Onsager's lower bound for Cm⁶⁺

The curium ion Cm⁶⁺ has 90 electrons and a fixed nucleus, with H = Σᵢ(−½∇ᵢ² − 96/rᵢ) + W (continuum, nonrelativistic, atomic units), where W sums 1/rᵢⱼ over 4005 pairs. Bound its lowest energy E by replacing W with a one-electron potential.

Bounds are rounded outwards (lower ones down, upper ones up). Gaps and percentages come from the printed numbers.

The Hartree–Fock determinant [Xe] 4f¹⁴ 5d¹⁰ 5f⁷ 6s² 6p³ ¹¹S gives E ≤ −28384. Its repulsion, 10353, is a spherical Hartree energy of 10814 less X = 461 for exchange and self-interaction. Dropping W leaves hydrogenic shells with 2, 8, 18, 32 and 30 electrons, so E ≥ −96²(2/2 + 8/8 + 18/18 + 32/32 + 30/50) ≥ −42394.

Smear each electron into a unit cloud ∝ exp(−|x − xᵢ|²/s²). By Newton's theorem two clouds repel by at most 1/rᵢⱼ, and the 90 clouds minus any screening charge σ have positive Coulomb energy, a square that we drop. If σ is a sum of Gaussians with charges q and radii a,

W ≥ Σᵢu(rᵢ) − D,  u(r) = Σq erf(r/√(a² + s²))/r − 1/(√(2π)s),  D = ΣΣqq′/√(π(a² + a′²)).

The electrons are now independent, so E is at least the sum of the 90 lowest levels of −½∇² − 96/r + u, less D. One Gaussian, with q = 69.7, a = 0.21 and s = 0.055, makes u = 69.7 erf(r/√0.047125)/r − 1/(0.055√(2π)) and D = 69.7²/(0.21√(2π)) ≤ 9229.04. Sturm counts bound the levels from below, per electron: 1s² −4253.80, 2s² −808.22, 2p⁶ −805.08, 3s² −207.86, 3p⁶ −202.14, 3d¹⁰ −189.97, 4s² −64.15, 4p⁶ −59.50, 4d¹⁰ −49.52, 5s² −35.19, 5p⁶ −33.32, 4f¹⁴ −33.14, 5d¹⁰ −29.62, 6s² −24.08, 5f¹⁰ −23.95, so E ≥ −20781.40 − 9229.04 ≥ −30011.

Mean radii run from 0.016 to 1.6, so let each electron take, at each r, the allowed s that makes u largest. Each row refits the parameters (the first four rows start from the later ones), and its gap is measured from −28384.

Gaussians in σ | total charge | allowed widths | E ≥ | gap | gap/X | seconds
1 | 69.7 | 0.055 | −30011 | 1627 | 3.53 | 0.8
5 | 89.9 | 0.043 | −29371 | 987 | 2.14 | 1
5 | 90.2 | 0.025, 0.091 | −29020 | 636 | 1.38 | 1
6 | 90 | 0.02, 0.051, 0.15 | −28930 | 546 | 1.18 | 1
1 | 67.3 | all | −29720 | 1336 | 2.90 | 0.7
2 | 80.8 | all | −28958 | 574 | 1.25 | 0.7
3 | 87.2 | all | −28853 | 469 | 1.02 | 2
4 | 89 | all | −28833 | 449 | 0.974 | 3
5 | 89.3 | all | −28831 | 447 | 0.970 | 4
6 | 90.2 | all | −28831 | 447 | 0.970 | 4

Of the first row's gap, more Gaussians alone remove 39%, free widths alone 18%, and both 73%.

With the single width 0.043, (q, a) = (5.4, 0.051), (14.2, 0.095), (32.9, 0.24), (23.3, 0.58), (14.1, 1.2) gives D ≤ 10197.60 and, per electron, the lower bounds 1s² −4165.49, 2s² −749.53, 2p⁶ −738.58, 3s² −196.24, 3p⁶ −187.01, 3d¹⁰ −166.08, 4s² −58.02, 4p⁶ −53.24, 4d¹⁰ −43.33, 4f¹⁴ −28.77, 5s² −21.53, 5p⁶ −19.59, 5d¹⁰ −15.93, 6s² −12.66, 6p⁶ −12.06, 5f⁴ −11.66, so E ≥ −19172.64 − 10197.60 ≥ −29371.

The last row's (q, a) = (1.6, 0.015), (5.3, 0.041), (13.5, 0.098), (32.4, 0.24), (30.8, 0.64), (6.6, 1.4) gives D ≤ 10773.35 (the unrounded sum of self-energies near 68.1, 273, 742, 1745, 591, 12.4 and cross terms near 219, 246, 243, 86.9, 8.51, 760, 796, 287, 28.2, 1904, 725, 71.6, 1647, 170, 149). At a few radii, with one term for each Gaussian and the smeared electron's self-energy last, adding the terms as rounded:

r | best s | u(r) | screened charge 96 − ru
0.01 | 0.011 | 88 + 138 + 154 + 152 + 54 + 5 − 36 = 555 | 90.5
0.03 | 0.017 | 50 + 117 + 149 + 151 + 54 + 5 − 23 = 503 | 80.9
0.1 | 0.035 | 16.0 + 52.5 + 111.5 + 142.6 + 53.8 + 5.3 − 11.4 = 370.3 | 59.0
0.3 | 0.083 | 5.3 + 17.7 + 45.0 + 97.8 + 50.2 + 5.2 − 4.8 = 216.4 | 31.1
1 | 0.30 | 1.60 + 5.30 + 13.50 + 32.39 + 29.40 + 4.47 − 1.33 = 85.33 | 10.7
3 | 1.2 | 0.53 + 1.77 + 4.50 + 10.79 + 10.25 + 2.15 − 0.33 = 29.66 | 7.0

Its lowest levels, beside those of the bare nucleus:

subshell | electrons | −96²/2n² | level ≥ | running sum
1s | 2 | −4608 | −4067.40 | −8134.80
2s | 2 | −1152 | −719.02 | −9572.84
2p | 6 | −1152 | −698.75 | −13765.34
3s | 2 | −512 | −187.31 | −14139.96
3p | 6 | −512 | −176.89 | −15201.30
3d | 10 | −512 | −156.90 | −16770.30
4s | 2 | −288 | −51.07 | −16872.44
4p | 6 | −288 | −46.08 | −17148.92
4d | 10 | −288 | −36.58 | −17514.72
4f | 14 | −288 | −23.23 | −17839.94
5s | 2 | −184 | −13.49 | −17866.92
5p | 6 | −184 | −11.46 | −17935.68
5d | 10 | −184 | −7.81 | −18013.78
6s | 2 | −128 | −4.15 | −18022.08
6p | 6 | −128 | −3.50 | −18043.08
5f | 4 | −184 | −3.48 | −18057.00

So E ≥ −18057.00 − 10773.35 ≥ −28831, and the gap of 447 is 1.6% of the upper bound's size and 4.3% of the repulsion. Compared with the determinant, the lowest filling has 3 more in 6p, with 3 fewer in 5f. Deleting each Gaussian in turn, without refitting, costs 72, 379, 1173, 2586, 753 and 14.

Evaluating each step in the determinant splits the gap (uncertified):

source | first row | last row
smearing | 643 | 193
square: clouds about their mean | 370 | 248
square: that mean minus σ | 503 | 2
the rest: orbital relaxation, mesh and rounding | 111 | 4

The hole energy, u minus the potential of σ, stands in for exchange. Per electron:

orbital | ⟨r⟩ | s there | exchange | hole energy | ratio
1s | 0.016 | 0.012 | −33.9 | −51.4 | 1.5
2s | 0.066 | 0.027 | −14.2 | −24.6 | 1.7
2p | 0.055 | 0.024 | −14.2 | −27.3 | 1.9
3s | 0.16 | 0.050 | −7.39 | −13.4 | 1.8
3p | 0.15 | 0.048 | −7.26 | −14.1 | 1.9
3d | 0.13 | 0.043 | −7.12 | −14.9 | 2.1
4s | 0.34 | 0.094 | −4.02 | −7.29 | 1.8
4p | 0.34 | 0.094 | −3.87 | −7.40 | 1.9
4d | 0.34 | 0.094 | −3.60 | −7.44 | 2.1
4f | 0.32 | 0.088 | −3.20 | −7.39 | 2.3
5s | 0.70 | 0.20 | −1.87 | −3.59 | 1.9
5p | 0.73 | 0.21 | −1.72 | −3.48 | 2.0
5d | 0.81 | 0.23 | −1.40 | −3.16 | 2.3
5f | 1.0 | 0.30 | −1.02 | −2.36 | 2.3
6s | 1.5 | 0.50 | −0.580 | −1.41 | 2.4
6p | 1.6 | 0.55 | −0.593 | −1.30 | 2.2

Summed over the determinant's electrons, hole energies overshoot exchange by 35, 99, 131, 125, 41 and 3.8 in shells n = 1, 2, 3, 4, 5 and 6. The gap is 132 times the 5f orbital's binding energy, 3.39, far too coarse for ionization energies.